Replacing the long-range repulsion in a 14-dot piece of the square lattice by a short-range lower bound

The dots, with one orbital each, lie on a square grid:

 1   2   3
     4   5   6   7
         8   9  10  11
            12  13  14

The 18 nearest-neighbour bonds are 1–2–3, 4–5–6–7, 8–9–10–11, 12–13–14, 2–4, 3–5, 5–8, 6–9, 7–10, 9–12, 10–13 and 11–14. The Hamiltonian is H = −t Σ hᵢⱼ + U Σ nᵢ↑nᵢ↓ + Σ Vᵢⱼnᵢnⱼ, where hᵢⱼ = Σσ (c†ᵢσ cⱼσ + h.c.) hops along a bond. Here t = 1 and U = 12, so energies are in units of t. The last sum has each pair of dots once. At r spacings apart, Vᵢⱼ is 6/r rounded to 0.01.

E₀ is the lowest energy of this finite extended Hubbard model with three electrons. How much of the repulsion can a short-range model keep, while staying below it as an operator?

Bounds are rounded outwards (lower ones down, upper ones up), and the uniform repulsion W is rounded down. Errors come from the printed numbers.

Up to one-body terms the repulsion is ½Σᵢⱼ Vᵢⱼnᵢnⱼ, with Vᵢᵢ = U. Some of its rows are:
dot 1: 12.00, 6.00, 3.00, 4.24, 2.68, 1.90, 1.46, 2.12, 1.66, 1.34, 1.11, 1.41, 1.20, 1.03
dot 2: 6.00, 12.00, 6.00, 6.00, 4.24, 2.68, 1.90, 2.68, 2.12, 1.66, 1.34, 1.66, 1.41, 1.20
dot 3: 3.00, 6.00, 12.00, 4.24, 6.00, 4.24, 2.68, 3.00, 2.68, 2.12, 1.66, 1.90, 1.66, 1.41
dot 4: 4.24, 6.00, 4.24, 12.00, 6.00, 3.00, 2.00, 4.24, 2.68, 1.90, 1.46, 2.12, 1.66, 1.34
dot 5: 2.68, 4.24, 6.00, 6.00, 12.00, 6.00, 3.00, 6.00, 4.24, 2.68, 1.90, 2.68, 2.12, 1.66
dot 6: 1.90, 2.68, 4.24, 3.00, 6.00, 12.00, 6.00, 4.24, 6.00, 4.24, 2.68, 3.00, 2.68, 2.12

Put xᵢ = nᵢ − ρᵢ, with ρ = (0.43, 0.4, 0.08, 0.09, 0.13, 0.21, 0.11, 0.14, 0.25, 0.15, 0.25, 0.12, 0.22, 0.42) rounded from the density of H's numerical ground state, so that Σxᵢ = 0; all eigenvalues below are on such neutral vectors. If V − W is positive semidefinite on them, dropping ½x·(V − W)x can only lower the energy. This is Onsager's argument, and it leaves the repulsion W and a one-body potential. The simpler model's ground state, tried in the full H, also gives an upper bound. A uniform on-site W can be as large as V's least eigenvalue, 3.287, whose charge pattern is (0.01, 0.03, −0.06, −0.07, 0.26, −0.35, 0.26, −0.20, 0.49, −0.48, 0.18, −0.23, 0.32, −0.16). With W = 3.28, the dropped term's mean in H's numerical ground state is spread over V's eigenvectors as follows.

eigenvalue v | ⟨x²⟩ along it | ½(v − 3.28)⟨x²⟩
3.287 | 0.1914 | 0.001
3.833 | 0.1795 | 0.050
4.397 | 0.2670 | 0.149
5.436 | 0.2974 | 0.321
5.543 | 0.1860 | 0.210
5.863 | 0.1501 | 0.194
6.794 | 0.1943 | 0.341
7.173 | 0.2126 | 0.414
8.676 | 0.1483 | 0.400
10.088 | 0.1459 | 0.497
12.732 | 0.1149 | 0.543
15.470 | 0.0578 | 0.352
24.290 | 0.0305 | 0.320

A small semidefinite program then chooses, for each of three ranges, a W that is positive semidefinite on neutral vectors and makes that mean nearly least, and V − W ⪰ 0 is checked exactly after rounding. The longest-ranged W is not shown. The table has each entry where some W isn't 0.

dot or pair | V | W on-site | W up to one bond
1 | 12.00 | 7.79 | 9.36
2 | 12.00 | 2.69 | 7.22
3 | 12.00 | 5.37 | 6.51
4 | 12.00 | 5.99 | 4.68
5 | 12.00 | 1.84 | 5.98
6 | 12.00 | 3.56 | 6.02
7 | 12.00 | 5.26 | 6.62
8 | 12.00 | 6.01 | 6.00
9 | 12.00 | 2.15 | 5.55
10 | 12.00 | 1.42 | 5.48
11 | 12.00 | 5.28 | 6.51
12 | 12.00 | 4.63 | 6.37
13 | 12.00 | 3.07 | 6.65
14 | 12.00 | 4.43 | 8.18
1–2 | 6.00 | 0 | 2.66
2–3 | 6.00 | 0 | 1.77
2–4 | 6.00 | 0 | 0.66
3–5 | 6.00 | 0 | 1.39
4–5 | 6.00 | 0 | 1.57
5–6 | 6.00 | 0 | 1.17
5–8 | 6.00 | 0 | 1.59
6–7 | 6.00 | 0 | 1.66
6–9 | 6.00 | 0 | 1.04
7–10 | 6.00 | 0 | 1.10
8–9 | 6.00 | 0 | 1.18
9–10 | 6.00 | 0 | 1.02
9–12 | 6.00 | 0 | 1.03
10–11 | 6.00 | 0 | 0.96
10–13 | 6.00 | 0 | 0.85
11–14 | 6.00 | 0 | 1.86
12–13 | 6.00 | 0 | 1.67
13–14 | 6.00 | 0 | 1.93

Each interacting model's energy is certified by Cholesky factorization in every spin sector, in about 0.1 s. The best determinant found gives 0.391, which is 0.196 above the last row's upper bound. Errors are measured from that bound, as shares of this correlation energy.

W | largest eigenvalue of V − W | dropped term's mean in H's state | Σ⟨nᵢ↑nᵢ↓⟩ in the simpler model | E₀ ≥ | E₀ ≤ | lower bound's error
none (Hartree) | 24.29 | 7.360 | 0.21 | −9.646 | 4.544 | 5021%
uniform on-site | 21.01 | 3.792 | 0.06 | −4.656 | 2.191 | 2475%
on-site | 20.26 | 2.766 | 0.08 | −3.619 | 2.322 | 1946%
up to one bond | 14.52 | 1.191 | 0.01 | −1.197 | 0.546 | 710%
up to two bonds | 9.52 | 0.369 | 0.01 | −0.211 | 0.249 | 207%
all of V | 0.00 | 0.000 | 0.01 | 0.194 | 0.195 | –

A lower bound loses the dropped mean plus whatever the simpler model gains by relaxing: in the row “on-site”, 2.766 + 1.048 = 3.814. Cutting V off in the fluctuations x, while keeping the one-body potential, isn't safe. Taking U alone or U and the bonds' Vᵢⱼ as W leaves least eigenvalues of −8.71 and −7.79 in V − W, and gives energies of about 5.432 and 1.326, both above E₀.